A strict-correlation bound on the ground state of two electrons hopping on 10 sites of a simple cubic lattice

A finite lattice model has two spin-½ electrons, at most two per site. The sites are A (1,2,0), B (1,2,1), C (1,0,2), D (1,1,2), E (1,2,2), F (1,0,3), G (0,1,3), H (1,1,3), J (1,2,3), K (1,1,4). The Coulomb pair energy 120/r is rounded to w = 120, 85, 69, 60, 54, 49, 42, 40, 38, 36, 33, 29 at squared distances r² = 1, 2, 3, 4, 5, 6, 8, 9, 10, 11, 13, 17. A pair on one site has w = 180. A uniform field, adding 12 per unit of the first coordinate, gives the rounded site energies v = A 12, B 12, C 12, D 12, E 12, F 12, G 0, H 12, J 12, K 12. With n_i counting the particles on site i, the Hamiltonian is Ĥ = T + Σ v_i n_i + W, where W is the total repulsion and T hops with amplitude −t = −30 along the bonds AB, BE, CD, CF, DE, DH, EJ, FH, GH, HJ, HK. E₀ is its lowest eigenvalue.

Bounds are rounded outwards (lower ones down, upper ones up). Gaps come from the printed numbers.

The pair energies are
    A   B   C   D   E   F   G   H   J   K
A 180 120  42  54  60  33  36  38  40  29
B     180  54  85 120  42  49  54  60  38
C         180 120  60 120  69  85  54  54
D             180 120  85  85 120  85  60
E                 180  54  69  85 120  54
F                     180  85 120  60  85
G                         180 120  85  85
H                             180 120 120
J                                 180  85
K                                     180

Upper bounds. Without hopping, the best configuration (list of occupied sites) is AG, with repulsion 36 and site energy 12, so E₀ ≤ 48. A trial vector from diagonalizing 100 states of least |S_z| gives E₀ ≤ −48.80, with ⟨n⟩ = A 0.27, B 0.34, C 0.12, D 0.16, E 0.23, F 0.19, G 0.09, H 0.37, J 0.13, K 0.09 (rounding makes them total 1.99). Gaps are relative to the 96.80 that hopping gains.

Lower bounds. For any potential u, Ĥ = (T + Σ (v_i + u_i) n_i) + (W − Σ u_i n_i). The first part describes free fermions, and is at least the sum of its lowest filled levels, which are rounded down here. The second is classical, and is at least its minimum over the 55 configurations.
1. Take u = 0. The filled levels sum to −2·69.26 = −138.52. The classical minimum is 29, at AK. So E₀ ≥ −109.52 (gap 63%).
2. Take u = −v, which leaves bare hopping. The filled levels sum to −2·80.67 = −161.34. The classical minimum is 36 + 12 = 48, at AG. So E₀ ≥ −113.34 (gap 67%).
3. Take the mean field of the trial occupations, Σ_{j≠i} w_ij ⟨n_j⟩ + 90⟨n_i⟩, rounded and shifted: u = (0, 30, 22, 61, 48, 24, 27, 47, 38, 13). The filled levels sum to −2·30.26 = −60.52. The classical minimum is 54 − 77 = −23, at BH. So E₀ ≥ −83.52 (gap 36%).
4. Maximize over u, which is Kohn–Sham theory with the strictly correlated functional, and round: u = (0, 16, 32, 63, 47, 27, 42, 58, 42, 17). The filled levels sum to −2·25.29 = −50.58. The classical minimum is 38 − 58 = −20, at AH (tied with BH, CJ, DG, DJ, DK, EF, EG and EH). So E₀ ≥ −70.58 (gap 23%).

Before u is rounded, mixtures of the free ground states and of the classical minima share one density, A 0.15, B 0.24, C 0.16, D 0.21, E 0.24, F 0.23, G 0.08, H 0.39, J 0.18, K 0.12 (uncertified). The determinant of the filled levels is itself a trial state, with energy at most −32.7. The gap of 21.78 has two sources: the trial vector lies 6.94 above step 4's sum of levels and 14.84 above its classical minimum. Eight of the vector's likeliest configurations are
configuration | repulsion W | Σu | W − Σu above its minimum | probability
BH | 54 | 74 | 0 | 0.128
AH | 38 | 58 | 0 | 0.103
EH | 85 | 105 | 0 | 0.067
BF | 42 | 43 | 19 | 0.061
EF | 54 | 74 | 0 | 0.046
AF | 33 | 27 | 26 | 0.041
BG | 49 | 58 | 11 | 0.031
BD | 85 | 79 | 26 | 0.031

Changing the hopping, with u optimized anew and each gap relative to that hopping's gain:
t | E₀ ≥, with u = 0 | E₀ ≥, best u | E₀ ≤ | gap
2 | 28.2 | 47.323 | 47.384 | 9.9%
8 | 7.8 | 32.78 | 35.59 | 23%
20 | −55.9 | −21.37 | −6.85 | 26%
30 | −109.6 | −70.58 | −48.80 | 23%
80 | −378.3 | −329.65 | −302.59 | 7.7%
200 | −1023.6 | −971.72 | −943.74 | 2.8%